Chiral Rabi model with a Stark term and a Kerr term: bounds on ⟨a†²a²⟩

A doublet (σz = ±1, σ₊ = σ₋† = |↑⟩⟨↓|) couples to untruncated oscillators a and b. In units of a's quantum,
H = a†a + b†b + 1.5σz + 0.5σz a†a + 0.2a†²a² + 0.4(aσ₊ + a†σ₋) + 0.4(b†σ₊ + bσ₋).
Enclose ⟨a†²a²⟩ in the lowest of the states that H connects to |1,0,↑⟩ (one quantum in a, none in b).

Bounds, which may include a small safety margin, are rounded outwards (lower ones down, upper ones up), and pivots are rounded down. Widths come from the printed numbers.

bσ₋ annihilates |1,0,↑⟩, and a†σ₋ and b†σ₊ alternately generate |1,0,↑⟩, |2,0,↓⟩, |2,1,↑⟩, |3,1,↓⟩, |3,2,↑⟩, …. In this chain d(n) = ⟨n|H|n⟩ and β(n) = ⟨n−1|H|n⟩², counting sites from 0.
|j+1,j,↑⟩: d(2j) = (j+1) + j + 1.5 + 0.5(j+1) + 0.2j(j+1) = 0.2j² + 2.7j + 3, β(2j) = 0.16j.
|j+2,j,↓⟩: d(2j+1) = (j+2) + j − 1.5 − 0.5(j+2) + 0.2(j+2)(j+1) = 0.2j² + 2.1j − 0.1, β(2j+1) = 0.16(j+2).
Thus d = 3, −0.1, 5.9, 2.2, 9.2, 4.9, 12.9, 8, … and β = 0, 0.32, 0.16, 0.48, 0.32, 0.64, 0.48, 0.8, ….

The lowest state is a trial state for H + εa†²a², whose lowest level therefore obeys E(ε) ≤ E(0) + ε⟨a†²a²⟩. So E(0) is needed from above, and E(±ε) from below. The state ψ = (18, −100, 7, −2) has Σψ² = 10377 and Σdψ² = 972 − 1000 + 289.1 + 8.8 = 269.9, and the links subtract 2(1800√0.32 + 700√0.16 + 14√0.48) ≥ 2615.8, so ⟨H⟩ ≤ (269.9 − 2615.8)/10377 ≤ −0.226. Its own value of a†²a², (20000 + 98 + 24)/10377 ≈ 1.94, is no bound.

For ε = 0.05, d(2j) = 0.25j² + 2.75j + 3 and d(2j+1) = 0.25j² + 2.25j. For any weight q > 0, a link can lower the energy by at most qψ(n)² + (β/q)ψ(n−1)², by a completed square. So H ≥ diag R, with R(n) = d(n) − q(n) − β(n+1)/q(n+1) and q(0) = 0. The weights q(2j) = 4j and q(2j+1) = 0.64(j+2) give
R(2j) = 0.25j² + 2.75j + 3 − 4j − 0.25 = 0.25j² − 1.25j + 2.75,
R(2j+1) = 0.25j² + 2.25j − 0.64(j+2) − 0.04 = 0.25j² + 1.61j − 1.32.
Beyond site 3, R(n) ≥ R(4) = 1.25 ≥ x = −0.1293, so there the pivots of H − x, eliminated inwards by p(n) = d(n) − x − β(n+1)/p(n+1), are at least q(n). From q(4) = 8, rounding down:
p(3): 2.6293 − 0.32/8 → 2.5893
p(2): 6.1293 − 0.48/2.5893 → 5.9439
p(1): 0.1293 − 0.16/5.9439 → 0.1023
p(0): 3.1293 − 0.32/0.1023 → 0.0012
All are positive, so E(0.05) ≥ −0.1293.

For ε = −0.05, d(2j) = 0.15j² + 2.65j + 3 and d(2j+1) = 0.15j² + 1.95j − 0.2. The same q gives R(2j) = 0.15j² − 1.35j + 2.75 and R(2j+1) = 0.15j² + 1.31j − 1.52. Beyond site 3, R(n) ≥ R(8) = −0.25 ≥ x = −0.3235, and from q(4) = 8:
p(3): 2.2235 − 0.32/8 → 2.1835
p(2): 6.1235 − 0.48/2.1835 → 5.9036
p(1): 0.1235 − 0.16/5.9036 → 0.0963
p(0): 3.3235 − 0.32/0.0963 → 0.0005
So E(−0.05) ≥ −0.3235.

Hence ⟨a†²a²⟩ ≥ (−0.1293 + 0.226)/0.05 = 1.934 and ⟨a†²a²⟩ ≤ (−0.226 + 0.3235)/0.05 = 1.95. With more digits in the energies, and ⟨a†²a²⟩ ≈ 1.94 as the scale:
last site kept | ε | lower | upper | width/⟨a†²a²⟩
1 | ±0.1 | 1.5 | 19.6 | 9.3
1 | ±0.01 | −1.94 | 5.83 | 4.0
1 | ±0.001 | −36.9 | 40.8 | 40
3 | ±0.1 | 1.9 | 19.3 | 9.0
3 | ±0.01 | 1.9402 | 1.9440 | 0.0020
3 | ±0.001 | 1.927 | 1.957 | 0.015
6 | ±0.1 | 1.9 | 19.3 | 9.0
6 | ±0.01 | 1.94173 | 1.94249 | 3.9e-4
6 | ±0.001 | 1.942074 | 1.942150 | 3.9e-5

The curvature −E″(0) ≈ 0.075 adds about 0.075|ε| to the width at small ε, while errors in the energies are divided by |ε|. From the row with last site 6 and ε = ±0.001, 1.942074 ≤ ⟨a†²a²⟩ ≤ 1.942150.